Bounds on the spin states of a dimer of face-sharing t₂g ions with four electrons

The cluster has six orbitals and four electrons, with model parameters in eV:
- ions A and B: orbitals a, e and e′ at ε = 0; U = 2, J = 0.3
Each atom has Σ εᵢnᵢ + U Σ nᵢ↑nᵢ↓, plus Kanamori's (U − 5J/2)nᵢnⱼ − 2J Sᵢ·Sⱼ + J(c†ᵢ↑c†ᵢ↓cⱼ↓cⱼ↑ + h.c.) for each pair of its orbitals. The hopping −t Σσ (c†ᵢσ cⱼσ + h.c.) has t = 0.8 for A(a)–B(a); t = −0.2 for A(e)–B(e) and A(e′)–B(e′).

E(S) is this finite model's lowest energy with total spin S, measured from 2.2 eV, the rounded minimum without hopping. Which spin is lowest, and how much of the Hilbert space does a proof need?

Bounds are rounded outwards (lower ones down, upper ones up, after a tiny safety margin that can shift even round values). Differences and percentages come from the printed numbers.

Write n(s) for an atom with n electrons and spin s. The atomic multiplets used below are
- A and B: 0(0) at 0; 1(1/2) at 0; 2(1) at 1.1; 2(0) at 1.7 and 2.6; 3(3/2) at 3.3; 3(1/2) at 4.2 and 4.8; 4(1) at 8.1; 4(0) at 8.7 and 9.6

Sort the states of spin S into classes by the multiplet on each atom, merging classes that differ by a symmetry of the bond pattern. If a state's parts have lengths xₖ, then ⟨H⟩ ≥ Σ fₖxₖ² − 2Σ τₖₗxₖxₗ, where fₖ is class k's atomic energy and τₖₗ, for l < k, is the norm of the hopping between two classes. So this comparison matrix's lowest eigenvalue bounds E(S) from below. H also conserves the parity of the electron count in each of {A(a), B(a)}, {A(e), B(e)} and {A(e′), B(e′)}, so each parity sector can have its own matrix, and E(S) is at least the least of their bounds. Numerically a lowest state lies in (even, even, even) for S = 0, (even, odd, odd) for S = 1 and (odd, even, odd) for S = 2. There the matrix has eight classes for S = 0, seven classes for S = 1 and two classes for S = 2.

class | A B | f | τ to earlier rows, S = 0 | τ to earlier rows, S = 1 | τ to earlier rows, S = 2 | x² at the bound, S = 1 | true weight
1 | 2(1) 2(1) | 0 | – | – | – | 0.368 | 0.454
2 | 2(1) 2(0) | 0.6 | no such state | – | no such state | 0.267 | 0.233
3 | 3(3/2) 1(1/2) | 1.1 | no such state | 0.231 to 1, 0.789 to 2 | 1.00 to 1 | 0.117 | 0.092
4 | 2(0) 2(0) | 1.2 | – | no such state | no such state | – | –
5 | 2(1) 2(0) | 1.5 | no such state | 0.533 to 3 | no such state | 0.029 | 0.015
6 | 3(1/2) 1(1/2) | 2 | 1.04 to 1, 1.00 to 4 | 0.849 to 1, 0.890 to 2, 0.394 to 5 | no such state | 0.134 | 0.128
7 | 2(0) 2(0) | 2.1 | 0.663 to 6 | no such state | no such state | – | –
8 | 3(1/2) 1(1/2) | 2.6 | 1.09 to 1, 0.836 to 4, 1.15 to 7 | 0.800 to 1, 0.849 to 2, 0.346 to 5 | no such state | 0.077 | 0.073
9 | 2(0) 2(0) | 3 | 0.800 to 8 | no such state | no such state | – | –
10 | 4(1) 0(0) | 5.9 | no such state | 0.924 to 3, 0.683 to 6, 0.200 to 8 | no such state | 0.008 | 0.005
11 | 4(0) 0(0) | 6.5 | 1.15 to 6, 0.663 to 8 | no such state | no such state | – | –
12 | 4(0) 0(0) | 7.4 | 0.980 to 8 | no such state | no such state | – | –

With their entries unrounded, the matrices' lowest eigenvalues are at least −1.180, −1.009 and −0.592. Next, keep all states below a cut in f. Alone they give an upper bound. Keeping their coupling to the rest, whose own block is replaced by floors from its comparison matrix, gives a lower bound. For S = 1 the cuts keep 39, 99 and 105 of 105 states. The last row is a verified diagonalization, and the others took 0.4 s in all.

method | E(0) | E(1) | E(2)
classes by charge alone | ≥ −1.090 | ≥ −1.383 | ≥ −0.592
classes by multiplet | ≥ −1.180 | ≥ −1.314 | ≥ −0.592
classes by multiplet and parity | ≥ −1.180 | ≥ −1.009 | ≥ −0.592
cut at 1 eV | [−1.180, 0.001] | [−1.009, 0.001] | [−0.592, 0.001]
cut at 3 eV | [−0.819, −0.802] | [−0.847, −0.813] | [−0.592, −0.591]
cut at 6 eV | [−0.819, −0.802] | [−0.847, −0.846] | [−0.592, −0.591]
all states | [−0.8185, −0.8184] | [−0.8468, −0.8467] | [−0.5913, −0.5912]

For S = 1 the multiplet bound in the sector shown misses the last row's upper end by 0.1623 eV, or 19% of |E(1)|, which measures the gain from hopping. Making the true state's couplings between classes all negative changes nothing, so the slack comes from its parts not attaining the norms and floors. Finer classes needn't help: for S = 0, splitting the charge classes by multiplet lowers the bound. The ground state is a triplet, and the singlet is 28.2 to 28.4 meV higher. Given its upper bound, the rows down to the cut at 3 eV already exclude the other spins shown. Comparing the bounds by multiplet and parity with each other would wrongly favour S = 0.

With every hopping scaled, the bound by multiplet and parity and a numerical eigenvector give these brackets.

factor | E(0) | E(1) | E(2) | width/|E(1)|
0.25 | [−0.0649, −0.0566] | [−0.0451, −0.0419] | [−0.05416, −0.05415] | 7.6%
0.5 | [−0.283, −0.223] | [−0.225, −0.193] | [−0.19331, −0.19330] | 17%
1.5 | [−2.384, −1.606] | [−1.989, −1.696] | [−1.04766, −1.04765] | 17%
2 | [−3.687, −2.477] | [−3.025, −2.606] | [−1.52425, −1.52424] | 16%